Density-matrix bounds for triplet HBBH as the B1–B2 bond stretches, (8e, 10o)

The model geometry, chosen for the triplet, is linear, with these bond lengths in Å: B1–B2 1.52; B1–H1, B2–H2 1.19. From there B1–B2 is set to r = 1.3, 1.52, 1.8, 2.2, 2.6, 3 and 3.8 Å, the pieces moving rigidly. At each point H is the Coulomb Hamiltonian of 8 electrons in the 10 natural orbitals of a ³B₁g CASSCF/STO-3G solution, with 2 inner orbitals (1 ag, 1 b₁u) kept full. The orbitals are instead those of ³B₂g at 3 and 3.8 Å. This finite model is defined by its integrals in double precision, and its lower bounds say nothing about the continuum.

Orbitals at 1.52 Å (D2h labels; main atomic weights):
1 (ag): σ(B–H); H 1s 52%, B 2p 28%
2 (ag): σ(B1–B2); B 2s 53%, B 2p 47%
3 (b₁u): σ(B–H); H 1s 45%, B 2p 35%
4 (b₂u), 5 (b₃u): π(B1–B2); B 2p 100%
6 (b₁u): σ*(B–B, B–H); B 2s 70%, H 1s 30%
7 (b₂g), 8 (b₃g): π*(B1–B2); B 2p 100%
9 (ag): σ*(B–H); H 1s 48%, B 2s 27%
10 (b₁u): σ*(B–B, B–H); B 2p 65%, H 1s 25%

E(r) is H's lowest triplet eigenvalue, in millihartree (mEh) from −49.738 hartree. The correlation energy will mean its depth below Φ, the high-spin determinant of these orbitals with most weight in that state. How do the lower bounds hold up along this path, and what do they prove about its shape?

Energy bounds are rounded outwards (lower ones down, upper ones up). The gaps and percentages that follow come from the printed numbers.

⟨H⟩ is linear in the one- and two-electron density matrices (the moments), so its minimum under conditions that every state obeys is a lower bound, here certified in interval arithmetic. The minimizing moments are called the optimum. With annihilators a, occupations n = a†a and their total N, ⟨B†B⟩ ≥ 0 for any linear combination B of monomials aa (D), a†a† (Q) or a†a (G). For aaa (T1) or a†aa (T2), the three-electron terms cancel in ⟨B†B + BB†⟩ ≥ 0. With S_z = S = 1, the sum rules are ⟨X(N↑ − 5)⟩ = ⟨X(N↓ − 3)⟩ = ⟨XS₊⟩ = 0 for X = 1 or a†a.

Full CI gives the trial state Ψ, which is numerically exact, so the gaps below are the lower bounds' own slack.
r | state | natural occupations | weight of Φ | correlation energy | E ≤
1.3 Å | ³B₁g | 1.98 1.97 1.97 0.99 0.99 0.03 0.02 0.02 0.02 0.01 | 0.94 | 79.2 | −65.593
1.52 Å | ³B₁g | 1.97 1.97 1.97 0.97 0.97 0.04 0.04 0.04 0.02 0.01 | 0.92 | 95.3 | −95.551
1.8 Å | ³B₁g | 1.97 1.97 1.95 0.94 0.94 0.07 0.07 0.06 0.02 0.02 | 0.88 | 123 | −39.012
2.2 Å | ³B₁g | 1.97 1.96 1.88 0.85 0.85 0.16 0.16 0.12 0.02 0.02 | 0.77 | 177 | 74.37
2.6 Å | ³B₁g | 1.97 1.97 1.66 0.69 0.69 0.34 0.32 0.32 0.02 0.02 | 0.54 | 249 | 154.33
3 Å | ³B₂g | 1.97 1.97 1.61 1.25 0.71 0.36 0.04 0.04 0.02 0.02 | 0.61 | 186 | 156.26
3.8 Å | ³B₂g | 1.97 1.97 1.47 1.39 0.58 0.49 0.04 0.04 0.02 0.02 | 0.49 | 245 | 156.95
At 2.6 Å and 3.8 Å, Φ is a poor reference. It may lie well above the Hartree–Fock determinant, which would make the relative gaps there look smaller.

Lower bounds, with each gap as a share of the correlation energy:
r | DQ | DQG | DQG+T1 | DQG+T1+T2
1.3 Å | −970 (1142%) | −81.92 (21%) | −72.49 (8.7%) | −65.973 (0.48%)
1.52 Å | −1253 (1215%) | −113.78 (19%) | −103.84 (8.7%) | −96.147 (0.63%)
1.8 Å | −1528 (1211%) | −61.4 (18%) | −50.68 (9.5%) | −40.184 (0.95%)
2.2 Å | −1824 (1073%) | 44.4 (17%) | 56.34 (10%) | 71.43 (1.7%)
2.6 Å | −2039 (881%) | 114.0 (16%) | 125.4 (12%) | 147.12 (2.9%)
3 Å | −2209 (1272%) | 126.8 (16%) | 135.4 (11%) | 153.09 (1.7%)
3.8 Å | −2477 (1075%) | 131.1 (11%) | 139.06 (7.3%) | 154.28 (1.1%)
mean seconds | 0.7 | 1.0 | 2.1 | 17

Next is the DQG optimum, uncertified. An eigenvalue is the least value of a condition's mean square over B with coefficients of norm 1 (– if above −10⁻⁵). At 2.2 Å, 2.6 Å, 3 Å and 3.8 Å another triplet is so close that the optimum may resemble a mixture of states.
r | DQG gap | largest difference from Ψ's occupations | T1 eigenvalue | T2 eigenvalue | gap closed by T1
1.3 Å | 16.327 | 0.020 | −0.013 | −0.020 | 58%
1.52 Å | 18.229 | 0.022 | −0.016 | −0.023 | 55%
1.8 Å | 22.388 | 0.032 | −0.022 | −0.028 | 48%
2.2 Å | 29.97 | 0.046 | −0.025 | −0.032 | 40%
2.6 Å | 40.33 | 0.37 | −0.046 | −0.069 | 28%
3 Å | 29.46 | 0.39 | −0.046 | −0.048 | 29%
3.8 Å | 25.85 | 0.30 | −0.030 | −0.033 | 31%

At 1.52 Å, Ψ has the leading weights |2221100000⟩ 0.924, |2220001100⟩ 0.021, |1211110010⟩ 0.0065 (digits are occupations of that point's natural orbitals, in order). The DQG optimum violates T1, for example on orbitals 3 [σ(B–H)], 4, 5 [π(B1–B2)] and 7, 8 [π*(B1–B2)]. Take B₁ = a₅↑a₄↑a₃↓ and B₂ = a₈↑a₇↑a₃↓ (braces are anticommutators).
rounded mean of | Ψ | DQG
{B₁†, B₁} = n₃↓n₄↑n₅↑ + (1−n₃↓)(1−n₄↑)(1−n₅↑) = 1 − n₃↓ − n₄↑ − n₅↑ + n₃↓n₄↑ + n₃↓n₅↑ + n₄↑n₅↑ | 0.944 | 0.955
{B₂†, B₂} = n₃↓n₇↑n₈↑ + (1−n₃↓)(1−n₇↑)(1−n₈↑) | 0.035 | 0.017
{B₁†, B₂} = [n₃↓ + (1−n₃↓)]a†₄↑a†₅↑a₈↑a₇↑ = a†₄↑a†₅↑a₈↑a₇↑ | 0.142 | 0.158
In the last column the cross term's size exceeds the Cauchy–Schwarz limit √(0.955×0.017) = 0.127. For B = B₁ − 5B₂, ⟨B†B + BB†⟩ = 0.955 + 25×0.017 − 10×0.158 = −0.200, against 0.399 in Ψ. Alone, this 2×2 block gives E ≥ −113.76, closing 0.1% of the gap.

That optimum also violates T2, for example on orbitals 3 [σ(B–H)], 4, 5 [π(B1–B2)] and 7, 8 [π*(B1–B2)]. Take B₁ = a†₈↑a₅↑a₃↓ and B₂ = a†₄↑a₇↑a₃↓.
rounded mean of | Ψ | DQG
{B₁†, B₁} = n₃↓n₅↑(1−n₈↑) + (1−n₃↓)(1−n₅↑)n₈↑ = n₈↑ + n₃↓n₅↑ − n₃↓n₈↑ − n₅↑n₈↑ | 0.943 | 0.956
{B₂†, B₂} = n₃↓(1−n₄↑)n₇↑ + (1−n₃↓)n₄↑(1−n₇↑) | 0.035 | 0.019
{B₁†, B₂} = [n₃↓ + (1−n₃↓)]a†₄↑a†₅↑a₈↑a₇↑ = a†₄↑a†₅↑a₈↑a₇↑ | 0.142 | 0.158
In the last column the cross term's size exceeds the Cauchy–Schwarz limit √(0.956×0.019) = 0.135. For B = B₁ − 5B₂, ⟨B†B + BB†⟩ = 0.956 + 25×0.019 − 10×0.158 = −0.149, against 0.398 in Ψ. Alone, this 2×2 block gains next to nothing.

At 2.6 Å, where the DQG gap is largest in mEh, Ψ has the leading weights |2221100000⟩ 0.538, |2220001100⟩ 0.189, |2211011000⟩ 0.071. The DQG optimum violates T2, for example on orbitals 3 [σ(B1–B2)], 4, 5 [π(B1–B2)], 6 [σ*(B1–B2)] and 7, 8 [π*(B1–B2)]. Take B₁ = a†₃↓a₈↑a₇↑, B₂ = a†₆↓a₈↑a₅↑ and B₃ = a†₆↓a₇↑a₄↑.
rounded mean of | Ψ | DQG
{B₁†, B₁} = (1−n₃↓)n₇↑n₈↑ + n₃↓(1−n₇↑)(1−n₈↑) = n₃↓ − n₃↓n₇↑ − n₃↓n₈↑ + n₇↑n₈↑ | 0.600 | 0.693
{B₂†, B₂} = n₅↑(1−n₆↓)n₈↑ + (1−n₅↑)n₆↓(1−n₈↑) | 0.012 | 0.033
{B₃†, B₃} = n₄↑(1−n₆↓)n₇↑ + (1−n₄↑)n₆↓(1−n₇↑) | 0.012 | 0.033
{B₁†, B₂} = −[n₈↑ + (1−n₈↑)]a†₆↓a†₇↑a₅↑a₃↓ = −a†₆↓a†₇↑a₅↑a₃↓ | 0.056 | 0.147
{B₁†, B₃} = [n₇↑ + (1−n₇↑)]a†₆↓a†₈↑a₄↑a₃↓ = a†₆↓a†₈↑a₄↑a₃↓ | −0.056 | −0.147
{B₂†, B₃} = [(1−n₆↓) + n₆↓]a†₅↑a†₈↑a₇↑a₄↑ = a†₅↑a†₈↑a₇↑a₄↑ | −0.006 | 0.000
For B = B₁ − 2B₂ + 2B₃, the last column gives ⟨B†B + BB†⟩ = 0.693 + 4×0.033 + 4×0.033 − 4×0.147 − 4×0.147 − 8×0.000 = −0.219, against 0.296 in Ψ. Alone, this 3×3 block gives E ≥ 114.3, closing 0.7% of the gap.

That optimum also violates T1, for example on orbitals 3 [σ(B1–B2)], 6 [σ*(B1–B2)] and 8 [π*(B1–B2)]. For B = a₈↑a₆↑a₃↓, {B†, B} = n₃↓n₆↑n₈↑ + (1−n₃↓)(1−n₆↑)(1−n₈↑) = 1 − n₃↓ − n₆↑ − n₈↑ + n₃↓n₆↑ + n₃↓n₈↑ + n₆↑n₈↑ has the mean 0.011 in Ψ, but −0.021 in that optimum. Alone, this inequality gains next to nothing.

At 3.8 Å, Ψ has the leading weights |2221100000⟩ 0.488, |2212010000⟩ 0.408, |2210210000⟩ 0.015. The DQG optimum violates T1, for example on orbitals 3 [σ(B1–B2)], 4 [σ*(B1–B2)] and 8 [π*(B1–B2)]. For B = a₈↑a₄↑a₃↓, {B†, B} = n₃↓n₄↑n₈↑ + (1−n₃↓)(1−n₄↑)(1−n₈↑) = 1 − n₃↓ − n₄↑ − n₈↑ + n₃↓n₄↑ + n₃↓n₈↑ + n₄↑n₈↑ has the mean 0.028 in Ψ, but −0.011 in that optimum. Alone, this inequality gains next to nothing.

One point's lower bound and another's upper bound enclose E(3.8 Å) − E(1.52 Å), which the trial energies put at 252.501.
conditions | at least | at most | width over that
DQG | 131.1 − (−95.551) = 226.651 | 156.95 − (−113.78) = 270.73 | 17%
DQG+T1 | 139.06 − (−95.551) = 234.611 | 156.95 − (−103.84) = 260.79 | 10%
DQG+T1+T2 | 154.28 − (−95.551) = 249.831 | 156.95 − (−96.147) = 253.097 | 1.3%
DQG proves that 1.52 Å is the lowest of these points in this orbital space, whereas DQ cannot rule out 1.3 Å, 1.8 Å, 2.2 Å, 2.6 Å, 3 Å or 3.8 Å.